Entropy of a five-state model with exclusions up to second neighbours on the square lattice

Each site of the infinite square lattice is in one of the states a, b, c, d, e. Horizontal, vertical and diagonal neighbours may not form the pairs ae, bd, cc, cd, ce or de, in either order. All allowed configurations have weight 1. Bound κ = lim Z^(1/N), where Z sums these weights on a rectangle of N sites with free boundaries. The entropy per site is ln κ.

Bounds are rounded outwards (lower ones down, upper ones up), and the gaps between them come from the printed numbers.

Let λₙ and μₙ be the growth factors of Z per row on an open strip and on a cylinder, with rows of n sites. Building Z column by column instead uses a matrix S that is symmetric, because the weights are mirror symmetric. Rayleigh's principle for S, with half of a strip as trial vector, gives κ^(n−m) ≥ λₙ/λₘ for odd m < n, and tr Sⁿ gives κⁿ ≤ μₙ for even n (Calkin–Wilf).

Each growth factor is the top eigenvalue of a transfer matrix T. Rows equivalent under spatial symmetry or exchanging a with b and d with e form one class, as do those joined by a slash, which continue alike. Entry (i, j) sums the weights of all rows of class j that can follow one of class i. Rows that are forbidden, or that nothing can follow, are left out.

Strip of 1, on a, c, d: T = [2 1 1; 2 0 0; 1 0 1] has the characteristic factor x³ − 3x² − x + 2, so λ₁ ≈ 3.1149.
Strip of 2, on aa, ab, ac, ad/dd: T = [2 2 4 3; 2 2 4 0; 2 2 0 0; 1 0 0 3] has the characteristic factor x⁴ − 7x³ − 7x² + 54x + 24, so λ₂ ≈ 6.7809. Closing it changes nothing, so μ₂ = λ₂.
Strip of 3, on aaa, aab, aac, aad, aba, abc, abe, aca/acb/cac, ada/add/dad/ddd, cad: T = [2 4 4 2 2 4 2 6 5 2; 2 4 4 1 2 4 1 6 0 1; 2 4 2 1 2 2 1 0 0 0; 1 1 1 2 0 0 1 0 5 1; 2 4 4 0 2 4 0 6 0 0; 2 4 2 0 2 2 0 0 0 0; 1 1 1 1 0 0 1 0 0 1; 2 4 0 0 2 0 0 0 0 0; 1 0 0 2 0 0 0 0 5 0; 1 1 0 1 0 0 1 0 0 0] maps (42, 39, 26, 10, 38, 25, 8, 19, 5, 6) to (707, 658, 436, 166, 634, 418, 131, 316, 87, 99), so 131/8 ≤ λ₃ ≤ 87/5. Numerically, λ₃ ≈ 16.777.
Cylinder of 3, on aaa, aab, aac/abc, aad/add/ddd: T = [2 6 12 7; 2 6 12 0; 2 6 0 0; 1 0 0 7] maps (31, 29, 16, 4) to (456, 428, 236, 59), so 456/31 ≤ μ₃ ≤ 428/29. Numerically, μ₃ ≈ 14.747.
Cylinder of 4, on aaaa, aaab, aaac, aaad, aabb/abab, aabc/abac, aadd/adad/addd/dddd, abad, acac/acbc, acad: T = [2 8 8 4 6 24 11 4 8 4; 2 8 8 1 6 24 0 1 8 1; 2 8 2 1 6 6 0 1 0 0; 1 1 1 4 0 0 11 1 0 1; 2 8 8 0 6 24 0 0 8 0; 2 8 2 0 6 6 0 0 0 0; 1 0 0 4 0 0 11 0 0 0; 1 1 1 1 0 0 0 1 0 1; 2 8 0 0 6 0 0 0 0 0; 1 1 0 1 0 0 0 1 0 0] maps (245, 237, 131, 24, 235, 130, 13, 18, 102, 14) to (9147, 8836, 4880, 884, 8780, 4838, 484, 669, 3796, 524), so 884/24 ≤ μ₄ ≤ 524/14. Numerically, μ₄ ≈ 37.278.

Each eigenvalue lies between a Rayleigh quotient and the largest ratio (Tv)ᵢ/vᵢ of a positive vector (Collatz–Wielandt), and what follows uses those enclosures unrounded, or the exact values. The table takes the best m, and gives the least gap so far in ln κ over the entropy, Δ ≈ 0.902 per site. The time at n = 5 includes finding μ₅.
n | m | κ ≥ | κ ≤ | gap/Δ | time
2 | 1 | 2.1769 | 2.6041 | 20% | <0.01 s
3 | 1 | 2.3207 | – | 13% | <0.01 s
4 | 3 | 2.4353 | 2.4710 | 1.6% | <0.01 s
5 | 3 | 2.4534 | – | 0.79% | 0.03 s
6 | 5 | 2.4608 | 2.4654 | 0.21% | 0.2 s
7 | 5 | 2.4635 | – | 0.085% | 0.2 s
8 | 7 | 2.46419 | 2.46490 | 0.032% | 10 s

Parity matters here: λ₃/λ₂ = 2.4741 exceeds κ and μ₃^(1/3) = 2.452 is below κ. The trial vector may also weight the states a, b, c, d, e along each side of the strip: (2, 2, 1, 0, 0) lifts √(λ₃/λ₁) from 2.3207 to 2.4614, and (5, 5, 3, 1, 1) lifts λ₄/λ₃ from 2.43537 to 2.46461.

Altogether 2.46461 ≤ κ ≤ 2.46490, so 0.90203 ≤ ln κ ≤ 0.90216. With activities exp(∓0.05) for state c, μ₈ gives κ ≤ 2.45120 and κ ≤ 2.47891. By convexity, with κ ≥ 2.46461, its share ρ of the sites obeys 0.1091 ≤ ρ ≤ 0.1158.